Bound states of a tree with three attractive vertices and two leads

The wires are BC, CE, FG of length 1; AB, AD, DF, FH, HI of length 2. Half-infinite leads start at D and F. A continuous ψ has the energy ∫ψ′² + Σαψ(vertex)², with α = −2 at A and E; α = −1 at C; α = 0 at D and I; α = 1 at B, F, G and H. Count the levels λ = −κ² below the continuum, and bound them.

Bounds on λ and κ are rounded outwards (lower ones down, upper ones up), and for the supersolution κ coth κℓ is rounded down and κ/sinh κℓ up. Percentages come from the printed bounds, and are rounded up.

For given vertex values, named after the vertices, the least energy is approached with ψ linear on the wires and nearly constant on the leads:

−A² + 5B²/2 + C² + D² − E² + 3F² + 2G² + 2H² + I²/2 − AB − AD − 2BC − 2CE − DF − 2FG − FH − HI
= −(E + C)² + 2(C − B/2)² + 2(B − A/4)² − (9/8)(A + 4D/9)² + (11/9)(D − 9F/22)² + 2(G − F/2)² + (101/44)(F − 22H/101)² + (191/101)(H − 101I/382)² + (281/764)I².

With two negative squares, there are exactly two negative levels.

Cutting every wire at its midpoint lowers all levels, and forcing ψ = 0 at a vertex's neighbours raises the lowest. Either way, each attractive vertex is left at the centre of a star, whose κ solves one equation.

vertex | cut star | pinned star
A | κ[2 tanh(κ)] = 2, κ ≤ 1.2 | κ[2 coth(2κ)] = 2, κ ≥ 0.957
C | κ[2 tanh(κ/2)] = 1, κ ≤ 1.044 | unbound: Σ1/ℓ = 2 ≥ 1
E | κ[tanh(κ/2)] = 2, κ ≤ 2.4 | κ[coth(κ)] = 2, κ ≥ 1.91

So −5.76 ≤ λ₁ ≤ −3.64.

For given vertex values, the least energy plus κ²∫ψ² is a quadratic form. Its matrix Q has the diagonal α + κ×(leads) + Σκ coth κℓ and the off-diagonals −κ/sinh κℓ. At κ = 2.03, (κ coth κℓ, κ/sinh κℓ) is (2.101, 0.543) for ℓ = 1; (2.031, 0.071) for ℓ = 2. Rounded down and applied to (1, 1, 4, 1, 22, 1, 1, 1, 1), Q gives

A: 2.062×1 − 0.071×(1 + 1) = 1.92
B: 5.132×1 − 0.071×1 − 0.543×4 = 2.889
C: 3.202×4 − 0.543×(1 + 22) = 0.319
D: 6.092×1 − 0.071×(1 + 1) = 5.95
E: 0.101×22 − 0.543×4 = 0.05
F: 9.193×1 − 0.071×(1 + 1) − 0.543×1 = 8.508
G: 3.101×1 − 0.543×1 = 2.558
H: 5.062×1 − 0.071×(1 + 1) = 4.92
I: 2.031×1 − 0.071×1 = 1.96

Such a positive vector with no negative row (a supersolution) makes Q positive semidefinite, so λ₁ ≥ −4.1209. In general Q has one negative pivot for each level below −κ². Take the pivots from A to I.

At κ = 2.023 they are 2.05, 5.12, 3.13, 6.07, 0.00032, 9.17, 3.06, 5.05, 2.02, and at 2.022 the negative one is E's −0.00072, so −4.0926 ≤ λ₁ ≤ −4.0884.
At κ = 0.987 they are 0.052, 1.82, 1.21, −0.151, 0.376, 3.55, 2.10, 3.03, 1.00, and at 0.986 the negative ones are D's −0.42 and E's −0.60, so −0.9742 ≤ λ₂ ≤ −0.9721.

Against those upper bounds, κ² of the deepest cut stars overstates the binding energies by at most 41% and 49%, and the supersolution, with κ set just above the numerical ground state's, overstates the first by at most 0.80%.